Density-matrix bounds for SiCSi as Si1–C–Si2 bends, (8e, 8o)

The model geometry is linear, with these bond lengths in Å: each Si–C 1.70. From there the angle Si1–C–Si2 is set to θ = 90°, 105°, 120°, 135°, 150°, 165° and 180°. At each point H is the Coulomb Hamiltonian of 8 electrons in the 8 natural orbitals of a ¹A₁ CASSCF/cc-pVDZ solution, with 13 inner orbitals (6 a₁, 1 a₂, 1 b₁, 5 b₂) kept full. This finite model is defined by its integrals in double precision, and its lower bounds say nothing about the continuum.

Orbitals at 165° (C2v labels; main atomic weights):
1 (b₂): nonbonding; Si 3s 73%, Si 3p 27%
2 (a₁): nonbonding; Si 3s 74%, Si 3p 24%
3 (b₁): π(Si–C); C 2p 54%, Si 3p 45%
4 (a₁): in-plane π(Si–C); C 2p 53%, Si 3p 45%
5 (a₂): nonbonding π; Si 3p 99%
6 (b₂): nonbonding; Si 3p 99%
7 (a₁): in-plane π*(Si–C); Si 3p 54%, C 2p 44%
8 (b₁): π*(Si–C); Si 3p 54%, C 2p 45%

E(θ) is H's lowest singlet eigenvalue, in millihartree (mEh) from −615.613 hartree. The correlation energy will mean its depth below the restricted Hartree–Fock solution of H that is reached from Φ, the closed-shell determinant of these orbitals with most weight in that state. How do the lower bounds hold up along this path, and do MP2 or coupled cluster fall below them?

Energy bounds are rounded outwards (lower ones down, upper ones up), and MP2, CCSD and CCSD(T) energies towards E. The bounds' gaps, and the percentages that follow, come from the printed numbers.

⟨H⟩ is linear in the one- and two-electron density matrices (the moments), so its minimum under conditions that every state obeys is a lower bound, here certified in interval arithmetic. The minimizing moments are called the optimum. With annihilators a, occupations n = a†a and their total N, ⟨B†B⟩ ≥ 0 for any linear combination B of monomials aa (D), a†a† (Q) or a†a (G). For aaa (T1) or a†aa (T2), the three-electron terms cancel in ⟨B†B + BB†⟩ ≥ 0. The moments are spin-invariant, and obey the sum rules ⟨X(N − 8)⟩ = ⟨XS_z⟩ = 0 for X = 1 or a†a.

Full CI gives the trial state Ψ (¹A₁), which is numerically exact, so the gaps below are the lower bounds' own slack.
θ | natural occupations | weight of Φ | correlation energy | E ≤
90° | 1.96 1.96 1.93 1.90 0.11 0.07 0.04 0.03 | 0.88 | 91.8 | −72.867
105° | 1.96 1.96 1.93 1.91 0.09 0.06 0.05 0.04 | 0.88 | 88.2 | −86.127
120° | 1.96 1.96 1.92 1.91 0.08 0.06 0.06 0.05 | 0.88 | 86.9 | −88.431
135° | 1.96 1.96 1.91 1.91 0.07 0.07 0.06 0.06 | 0.88 | 86.7 | −88.160
150° | 1.96 1.96 1.91 1.91 0.08 0.07 0.06 0.06 | 0.88 | 87.0 | −87.832
165° | 1.96 1.96 1.90 1.90 0.08 0.08 0.06 0.06 | 0.87 | 87.3 | −87.841
180° | 1.96 1.96 1.90 1.90 0.08 0.08 0.06 0.06 | 0.87 | 87.4 | −87.905

Lower bounds, with each gap as a share of the correlation energy:
θ | DQ | DQG | DQG+T1 | DQG+T1+T2
90° | −744 (731%) | −103.8 (34%) | −82.57 (11%) | −74.603 (1.9%)
105° | −803 (813%) | −117.5 (36%) | −95.21 (10%) | −87.770 (1.9%)
120° | −839 (864%) | −120.3 (37%) | −97.45 (10%) | −89.993 (1.8%)
135° | −867 (898%) | −119.8 (36%) | −97.14 (10%) | −89.595 (1.7%)
150° | −885 (916%) | −118.8 (36%) | −96.76 (10%) | −89.130 (1.5%)
165° | −894 (923%) | −118.0 (35%) | −96.77 (10%) | −89.042 (1.4%)
180° | −895 (923%) | −117.7 (34%) | −96.84 (10%) | −89.072 (1.3%)
mean seconds | 0.2 | 0.3 | 0.6 | 3.5

Next is the DQG optimum, uncertified. An eigenvalue is the least value of a condition's mean square over B with coefficients of norm 1 (– if above −10⁻⁵).
θ | DQG gap | largest difference from Ψ's occupations | T1 eigenvalue | T2 eigenvalue | gap closed by T1
90° | 30.933 | 0.047 | −0.043 | −0.060 | 69%
105° | 31.373 | 0.044 | −0.048 | −0.066 | 71%
120° | 31.869 | 0.042 | −0.046 | −0.064 | 72%
135° | 31.64 | 0.042 | −0.044 | −0.063 | 72%
150° | 30.968 | 0.043 | −0.043 | −0.062 | 71%
165° | 30.159 | 0.044 | −0.043 | −0.061 | 70%
180° | 29.795 | 0.044 | −0.043 | −0.061 | 70%

At 90°, Ψ has the leading weights |22220000⟩ 0.882, |22202000⟩ 0.032, |22111100⟩ 0.022 (digits are occupations of that point's natural orbitals, in order). The DQG optimum violates T1, for example on orbitals 3 [π(Si–C)], 6 [π*(Si–C)] and 7 [nonbonding π]. Take B₁ = a₇↑a₆↓a₆↑ and B₂ = a₇↑a₃↓a₃↑ (braces are anticommutators).
rounded mean of | Ψ | DQG
{B₁†, B₁} = n₆↑n₆↓n₇↑ + (1−n₆↑)(1−n₆↓)(1−n₇↑) = 1 − n₆↑ − n₆↓ − n₇↑ + n₆↑n₆↓ + n₆↑n₇↑ + n₆↓n₇↑ | 0.935 | 0.962
{B₂†, B₂} = n₃↑n₃↓n₇↑ + (1−n₃↑)(1−n₃↓)(1−n₇↑) | 0.029 | 0.009
{B₁†, B₂} = [n₇↑ + (1−n₇↑)]a†₆↑a†₆↓a₃↓a₃↑ = a†₆↑a†₆↓a₃↓a₃↑ | −0.113 | −0.138
In the last column the cross term's size exceeds the Cauchy–Schwarz limit √(0.962×0.009) = 0.093. For B = B₁ + 5B₂, ⟨B†B + BB†⟩ = 0.962 + 25×0.009 − 10×0.138 = −0.193, against 0.530 in Ψ. Alone, this 2×2 block gains next to nothing.

At 120°, where the DQG gap is largest in mEh, Ψ has the leading weights |22220000⟩ 0.883, |22202000⟩ 0.018, |22111010⟩ 0.018. The DQG optimum violates T1, for example on orbitals 4 [in-plane π(Si–C)], 5 [in-plane π*(Si–C)] and 8 [nonbonding]. Take B₁ = a₈↑a₅↓a₅↑ and B₂ = a₈↑a₄↓a₄↑.
rounded mean of | Ψ | DQG
{B₁†, B₁} = n₅↑n₅↓n₈↑ + (1−n₅↑)(1−n₅↓)(1−n₈↑) = 1 − n₅↑ − n₅↓ − n₈↑ + n₅↑n₅↓ + n₅↑n₈↑ + n₅↓n₈↑ | 0.927 | 0.940
{B₂†, B₂} = n₄↑n₄↓n₈↑ + (1−n₄↑)(1−n₄↓)(1−n₈↑) | 0.034 | 0.017
{B₁†, B₂} = [n₈↑ + (1−n₈↑)]a†₅↑a†₅↓a₄↓a₄↑ = a†₅↑a†₅↓a₄↓a₄↑ | −0.135 | −0.164
In the last column the cross term's size exceeds the Cauchy–Schwarz limit √(0.940×0.017) = 0.126. For B = B₁ + 5B₂, ⟨B†B + BB†⟩ = 0.940 + 25×0.017 − 10×0.164 = −0.275, against 0.427 in Ψ. Alone, this 2×2 block gives E ≥ −120.1, closing 0.6% of the gap.

That optimum also violates T2, for example on orbitals 1 [nonbonding], 4 [in-plane π(Si–C)] and 5 [in-plane π*(Si–C)]. Take B₁ = a†₁↓a₅↓a₅↑ and B₂ = a†₁↓a₄↓a₄↑.
rounded mean of | Ψ | DQG
{B₁†, B₁} = (1−n₁↓)n₅↑n₅↓ + n₁↓(1−n₅↑)(1−n₅↓) = n₁↓ − n₁↓n₅↑ − n₁↓n₅↓ + n₅↑n₅↓ | 0.934 | 0.953
{B₂†, B₂} = (1−n₁↓)n₄↑n₄↓ + n₁↓(1−n₄↑)(1−n₄↓) | 0.044 | 0.015
{B₁†, B₂} = [(1−n₁↓) + n₁↓]a†₅↑a†₅↓a₄↓a₄↑ = a†₅↑a†₅↓a₄↓a₄↑ | −0.135 | −0.164
In the last column the cross term's size exceeds the Cauchy–Schwarz limit √(0.953×0.015) = 0.120. For B = B₁ + 5B₂, ⟨B†B + BB†⟩ = 0.953 + 25×0.015 − 10×0.164 = −0.312, against 0.684 in Ψ. Alone, this 2×2 block gains next to nothing.

At 165°, Ψ has the leading weights |22220000⟩ 0.874, |22111100⟩ 0.025, |22110011⟩ 0.016. The DQG optimum violates T2, for example on orbitals 3 [π(Si–C)], 4 [in-plane π(Si–C)], 5 [nonbonding π], 6 [nonbonding] and 8 [π*(Si–C)]. Take B₁ = a†₄↓a₈↑a₅↑ and B₂ = a†₆↓a₈↑a₃↑.
rounded mean of | Ψ | DQG
{B₁†, B₁} = (1−n₄↓)n₅↑n₈↑ + n₄↓(1−n₅↑)(1−n₈↑) = n₄↓ − n₄↓n₅↑ − n₄↓n₈↑ + n₅↑n₈↑ | 0.903 | 0.915
{B₂†, B₂} = n₃↑(1−n₆↓)n₈↑ + (1−n₃↑)n₆↓(1−n₈↑) | 0.015 | 0.001
{B₁†, B₂} = −[n₈↑ + (1−n₈↑)]a†₅↑a†₆↓a₄↓a₃↑ = −a†₅↑a†₆↓a₄↓a₃↑ | −0.078 | −0.109
In the last column the cross term's size exceeds the Cauchy–Schwarz limit √(0.915×0.001) = 0.030. For B = B₁ + 6B₂, ⟨B†B + BB†⟩ = 0.915 + 36×0.001 − 12×0.109 = −0.357, against 0.507 in Ψ. Alone, this 2×2 block gives E ≥ −117.6, closing 1.3% of the gap.

That optimum also violates T1, for example on orbitals 4 [in-plane π(Si–C)], 6 [nonbonding] and 7 [in-plane π*(Si–C)]. Take B₁ = a₇↓a₇↑a₆↑ and B₂ = a₆↑a₄↓a₄↑.
rounded mean of | Ψ | DQG
{B₁†, B₁} = n₆↑n₇↑n₇↓ + (1−n₆↑)(1−n₇↑)(1−n₇↓) = 1 − n₆↑ − n₇↑ − n₇↓ + n₆↑n₇↑ + n₆↑n₇↓ + n₇↑n₇↓ | 0.925 | 0.944
{B₂†, B₂} = n₄↑n₄↓n₆↑ + (1−n₄↑)(1−n₄↓)(1−n₆↑) | 0.025 | 0.009
{B₁†, B₂} = [n₆↑ + (1−n₆↑)]a†₇↑a†₇↓a₄↓a₄↑ = a†₇↑a†₇↓a₄↓a₄↑ | −0.099 | −0.142
In the last column the cross term's size exceeds the Cauchy–Schwarz limit √(0.944×0.009) = 0.092. For B = B₁ + 5B₂, ⟨B†B + BB†⟩ = 0.944 + 25×0.009 − 10×0.142 = −0.251, against 0.560 in Ψ. Alone, this 2×2 block gives E ≥ −117.8, closing 0.7% of the gap.

MP2, CCSD (iterated from the CISD amplitudes) and CCSD(T) are floating-point values for the same H, on the restricted Hartree–Fock solution that Φ relaxes to.
θ | HOMO–LUMO gap (hartree) | MP2 | CCSD | CCSD(T)
90° | 0.44 | −49.2 | −69.2 | −71.57
105° | 0.42 | −63.0 | −81.5 | −84.65
120° | 0.40 | −65.4 | −82.5 | −86.63
135° | 0.38 | −65.2 | −81.0 | −86.1
150° | 0.37 | −64.9 | −79.7 | −85.5
165° | 0.36 | −65.0 | −79.1 | −85.4
180° | 0.36 | −65.1 | −79.0 | −85.4
All the values shown lie above the upper bounds, and so above E.

One point's lower bound and another's upper bound enclose E(180°) − E(120°), which the trial energies put at 0.526.
conditions | at least | at most | width over that
DQG | −117.7 − (−88.431) = −29.269 | −87.905 − (−120.3) = 32.395 | 11723%
DQG+T1 | −96.84 − (−88.431) = −8.409 | −87.905 − (−97.45) = 9.545 | 3413%
DQG+T1+T2 | −89.072 − (−88.431) = −0.641 | −87.905 − (−89.993) = 2.088 | 519%
Even the last rung cannot show that 120° is lower than 135°, 150°, 165° or 180°.